A two-dimensional donor in a disc with a magnetic field, a flux line and a Robin wall: Temple and Lehmann bounds

In effective atomic units, H = ½(−i∇ + A)² − 2/r acts in the 2D continuum region r < 2, with ∂ψ/∂r = ½ψ at r = 2. The vector potential A_φ = 0.25r + 0.5/r describes a uniform field B = 0.5 and a line of 0.5 flux quanta at the centre. States go as e^(imφ). The wave function is regular at r = 0. Enclose E, the lowest level with m = 1. Levels are counted within that sector.

Bounds, including intermediate ones, are rounded outwards (lower ones down, upper ones up). Gaps and percentages come from the printed numbers.

If E < ρ ≤ E₂, the second level, then (H − E)(H − ρ) ≥ 0. That gives Temple's E ≥ ⟨H⟩ − variance/(ρ − ⟨H⟩) whenever ⟨H⟩ < ρ. Here ½(m/r + A_φ)² = 1.125/r² + 0.375 + 0.03125r², so the kinetic energy has angular momentum 3/2. A polynomial with one node whose local energy Hψ/ψ is proved to exceed 2.48 shows that E₂ does too. Rounding down, take ρ = 2.4.

Put r = 2x and write the radial function as r^(3/2) f(x). On 0 < x < 1,
  Hf = [−x f″ − 4f′ − (8 − 3x − x³)f]/(8x).
The measure is x⁴ dx, and f needs f′(1) = −½f(1). The first three basis functions are
  f₁ = 3 − x,  Hf₁ = −(5/2)/x + 17/8 − (3/8)x + (3/8)x² − (1/8)x³
  f₂ = 5x − 3x²,  Hf₂ = −(5/2)/x − 5/4 + (39/8)x − (9/8)x² + (5/8)x³ − (3/8)x⁴
  f₃ = 7x² − 5x³,  Hf₃ = −35/4 + (17/4)x + (61/8)x² − (15/8)x³ + (7/8)x⁴ − (5/8)x⁵
i, j | ⟨fᵢ, fⱼ⟩ | ⟨fᵢ, Hfⱼ⟩ | ⟨Hfᵢ, Hfⱼ⟩
1, 1 | 33/35 | −5113/10080 | 18759/49280
1, 2 | 7/8 | −277/630 | 245167/591360
2, 2 | 23/28 | −7885/22176 | 1951111/3843840
1, 3 | 29/36 | −14059/36960 | 4964879/11531520
2, 3 | 55/72 | −1399/4928 | 13500511/23063040
3, 3 | 71/99 | −509/2574 | 1113841/1441440

Alone, f₁ has ⟨H⟩ = −5113/9504 ≈ −0.5380 and variance 0.1143. Subtracting 0.1143/2.938 ≈ 0.0389 gives E ≥ −0.5769.
The 2×2 secular equation 1100880ε² − 2177560ε − 1609871 = 0 has roots −0.57319 and 2.5513 (rounded up), so E ≤ −0.57319. Lehmann's vector, which maximizes the Temple bound, is near
  f = 3f₁ − f₂ = 9 − 8x + 3x²,
  Hf = −5/x + 61/8 − 6x + (9/4)x² − x³ + (3/8)x⁴,
with ⟨H⟩ = −63275/112464 ≈ −0.5626 and variance 0.03988. Subtracting 0.03988/2.963 ≈ 0.0135 gives E ≥ −0.5761.
The 3×3 secular equation ε³ − 10.49268ε² + 14.97255ε + 12.25124 ≈ 0 has roots −0.57438, 2.4855 and 8.5816 (rounded up), so E ≤ −0.57438. Lehmann's vector is near
  f = 15f₁ − 13f₂ + 3f₃ = 45 − 80x + 60x² − 15x³,
  Hf = −5/x + 175/8 − (225/4)x + (345/8)x² − (125/8)x³ + (15/2)x⁴ − (15/8)x⁵,
with ⟨H⟩ ≈ −0.57124 and variance 0.01029. Subtracting 0.01029/2.971 ≈ 0.00346 gives E ≥ −0.57470.

More polynomials close the gap, which is given relative to Δ = E₂ − E ≈ 3.06:
functions | Ritz upper | Temple with Ritz's vector | Lehmann lower | gap/Δ | seconds
1 | −0.537 | −0.577 | −0.577 | 0.013 | 0.002
2 | −0.5731 | −0.5773 | −0.5761 | 9.8e-4 | 0.003
3 | −0.57438 | −0.57479 | −0.57470 | 1.0e-4 | 0.006
4 | −0.574441 | −0.574453 | −0.574452 | 3.6e-6 | 0.006
6 | −0.5744424146 | −0.5744424201 | −0.5744424191 | 1.5e-9 | 0.009

At ρ = 2.4, raising the lower bound from −0.57470 to −0.5744424191 closes 80% of the 3-function gap.

The sector's lowest level of H + g/r is concave in g, with slope ⟨1/r⟩. Local-energy bounds put it above −0.50548 at g = 0.1, above −0.64380 at g = −0.1 and below −0.57444 at g = 0. The two chords give 0.6896 ≤ ⟨1/r⟩ ≤ 0.6936.